Ground state of 5 logarithmic charges on the interval (−1, 1) beside 3 fixed charges

5 classical unit charges move on the interval (−1, 1), with the pair energy −ln|x − x′|. Each also has the energy U(x) = −ln|x + 1| − 2 ln|x| − 2 ln|x − 1|, from a charge 1 fixed at −1, a charge 2 fixed at 0 and a charge 2 fixed at 1. Find the lowest energy E₀, and how many charges lie on each side of 0.

Bounds, including the cost of any other n, are rounded outwards (lower ones down, upper ones up). Gaps come from the printed bounds.

With the order fixed, and the number n of charges left of 0, every term is convex, so the energy lies above its tangent plane and a stationary point is that sector's minimum. Following Stieltjes, let y = Π(x − x_i). The force on x_i from the other mobile charges is y″/(2y′), and must equal U′ = −1/(x + 1) − 2/x − 2/(x − 1). So (x³ − x)y″ + (10x² + 2x − 4)y′ vanishes at all 5 zeros of y, and is a multiple of y. The leading power fixes the factor as 70x + λ, with λ still free.

Moving 70xy to the left leaves a tridiagonal eigenvalue problem for λ:
1 ↦ −70x
x ↦ −60x² + 2x − 4
x² ↦ −48x³ + 4x² − 10x
x³ ↦ −34x⁴ + 6x³ − 18x²
x⁴ ↦ −18x⁵ + 8x⁴ − 28x³
x⁵ ↦ 10x⁵ − 40x⁴
The leading minors of λ minus this matrix, by the three-term recursion, are
λ
λ² − 2λ − 280
λ³ − 6λ² − 872λ + 1120
λ⁴ − 12λ³ − 1700λ² + 8080λ + 235200
λ⁵ − 20λ⁴ − 2556λ³ + 27392λ² + 1000704λ − 2947840
λ⁶ − 30λ⁵ − 3076λ⁴ + 61592λ³ + 1950784λ² − 18772480λ − 139865600

The last has 6 real roots. Each gives a y with a different n, as isolating its zeros in interval arithmetic shows, so every sector is covered. Σx and E use the unrounded zeros.
λ | Σx | zeros | n | E, at least
−44.313 | −3.017 | −0.943, −0.815, −0.633, −0.42, −0.207 | 5 | 19.3362
−23.884 | −1.882 | −0.932, −0.779, −0.561, −0.306, 0.695 | 4 | 14.1042
−5.208 | −0.845 | −0.917, −0.729, −0.455, 0.486, 0.771 | 3 | 12.298072
13.379 | 0.188 | −0.894, −0.645, 0.324, 0.588, 0.814 | 2 | 13.6588
33.622 | 1.312 | −0.845, 0.217, 0.438, 0.657, 0.845 | 1 | 18.3371
56.404 | 2.578 | 0.152, 0.327, 0.521, 0.709, 0.869 | 0 | 26.8306
Each sector attains its E, so 12.298072 ≤ E₀ ≤ 12.298073, with n = 3. Any other n costs at least 1.3 more. For n = 3, y ≈ x⁵ + 0.8449x⁴ − 0.8482x³ − 0.6909x² + 0.1484x + 0.1140.

Cluster bounds, for comparison. Averaging over all subsets of m charges, E is 20/(m(m − 1)) times the mean energy of a subset in the weaker field tU, with t = (m − 1)/4. The same equation gives a subset's minimum. The last column is the gap per pair, relative to the unit coupling.
m | t | best positions | minimum | factor | lower bound | gap
2 | 1/4 | −0.837, 0.677 | 0.45449 | 10 | 4.544 | 78%
3 | 1/2 | −0.896, −0.499, 0.689 | 2.80704 | 10/3 | 9.356 | 29%
4 | 3/4 | −0.895, −0.594, 0.439, 0.775 | 6.81809 | 5/3 | 11.363 | 9.4%